The spinless Salpeter equation for a particle of mass 1 in the Yukawa potential

In the continuum in three dimensions (ħ = c = 1), H = √(p² + 1) + V(r), with V = −0.45e^(−0.06r)/r. Bound the lowest level E for ℓ = 0 and 1. Gaps are relative to the binding energy below 1.

Bounds are rounded outwards (lower ones down, upper ones up). Gaps and other percentages come from the printed numbers.

Two local substitutes for the root give lower bounds. One is Herbst's inequality, which in the sector ℓ is |p| ≥ C/r with C = 2Γ(ℓ/2 + 1)²/Γ(ℓ/2 + ½)². It's applied after √(p² + 1) ≥ s|p| + √(1 − s²) for any s in [0, 1]. The other uses that the square root is operator monotone: for any φ(r), 1 + p² ≥ M = 1 + φ′ + (2ℓ + 2)φ/r − φ², so H ≥ V + √M if M ≥ 0. From above, the root lies below each tangent (1 + p² + μ²)/(2μ), which gives a Schrödinger operator, and Ritz's method can take it exactly in momentum space. All bounds are proved in interval arithmetic. Brackets show the gap to the best bound on the other side.

For ℓ = 0, where the binding energy is about 0.104 (uncertified):
- With C = 2/π and s = 0.71, V + 0.71C/r ≥ 0, with its minimum at r → ∞, and the mass adds about 0.7042, so E ≥ 0.704 (186%).
- φ = 0.314/r + 0.507r/√(0.01 + r²) gives M = 0.215404/r² + 1 + 1.202604/√(0.01 + r²) − 0.257049r²/(0.01 + r²) − 0.507r²/(0.01 + r²)^(3/2) and E ≥ 0.861 (35%), tightest at r ≈ 0.67 and ∞.
- φ = 0.3153/r + 0.495r/√(0.01 + r²) + 0.1r/(4 + r²) gives M = 0.21588591/r² + 1 + 1.172853/√(0.01 + r²) − 0.245025r²/(0.01 + r²) + 0.23694/(4 + r²) − 0.495r²/(0.01 + r²)^(3/2) − 0.099r²/((4 + r²)√(0.01 + r²)) − 0.21r²/(4 + r²)² and E ≥ 0.868 (29%), tightest at r ≈ 0.041, 0.61 and 2.1.
- The best φ solves a Klein–Gordon problem: a validated node count shows 1 + p² ≥ max(0.872 − V, 0)², so E ≥ 0.872 (25%).
- The nonrelativistic tangent μ = 1 adds 1 to the level of p²/2 + V, at most −0.0767, so E ≤ 0.924 (50%).
- The tangent μ = 1.12 adds about 1.0064 to the level of p²/2.24 + V, at most −0.0886, so E ≤ 0.918 (44%).
- The radial function e^(−0.61r) has ⟨V⟩ = −2042829/8192000 ≈ −0.2494 and ⟨p²⟩ = 0.3721, so Jensen's inequality would put its kinetic term below 1.1714. Its momentum density, ∝ p²/(p² + 0.3721)⁴, gives about 1.1550, so E ≤ 0.906 (33%).
- Polynomials of 4, 6 and 8 terms times e^(−1.2r) give E ≤ 0.90134, 0.89852 and 0.89789 (1.0 s).
So 0.872 ≤ E ≤ 0.89789, a gap of 25%. The last Ritz step gained 2.4% of that.

For ℓ = 1, where the binding energy is about 0.00630 (uncertified):
- With C = π/2 and s = 0.29, V + 0.29C/r ≥ 0, with its minimum at r → ∞, and the mass adds about 0.957027, so E ≥ 0.9570 (583%).
- φ = 1.5/r gives M = 2.25/r² + 1 and E ≥ 0.9773 (261%), tightest at r ≈ 5.0.
- φ = 0.07/r + 12/(50 + r) gives M = 0.2051/r² + 1 + 46.32/(r(50 + r)) − 156/(50 + r)² and E ≥ 0.99308 (10%), tightest at r ≈ 9.2.
- φ = 0.096/r + 7.869/(50 + r) + 0.069918r/(0.5 + r) gives M = 0.278784/r² + 1 + 0.336165744/(0.5 + r) + 29.965152/(r(50 + r)) − 0.069918r/(0.5 + r)² − 0.004888526724r²/(0.5 + r)² − 1.100369484r/((0.5 + r)(50 + r)) − 69.790161/(50 + r)² and E ≥ 0.993692 (0.31%), tightest at r ≈ 8.2 and 19.
- The best φ gives E ≥ 0.993696 (0.25%).
- The nonrelativistic tangent μ = 1 adds 1 to the level of p²/2 + V, at most −0.0058014, so E ≤ 0.994199 (8.0%).
- The tangent μ = 1.02 adds about 1.0001961 to the level of p²/2.04 + V, at most −0.0061792, so E ≤ 0.994017 (5.1%).
- The radial function r e^(−0.21r) has ⟨V⟩ = −453789/16384000 ≈ −0.0276971 and ⟨p²⟩ = 0.0441, so Jensen's inequality would put its kinetic term below 1.0218122. Its momentum density, ∝ p⁴/(p² + 0.0441)⁶, gives about 1.0215452, so E ≤ 0.993849 (2.4%).
- Polynomials of 4, 6 and 8 terms times r e^(−0.3r) give E ≤ 0.9937511, 0.9937145 and 0.9937117 (1.4 s).
So 0.993696 ≤ E ≤ 0.9937117, a gap of 0.25%. The last Ritz step gained 18% of that.

The step from ℓ = 0 to ℓ = 1 is therefore between 0.095 and 0.122.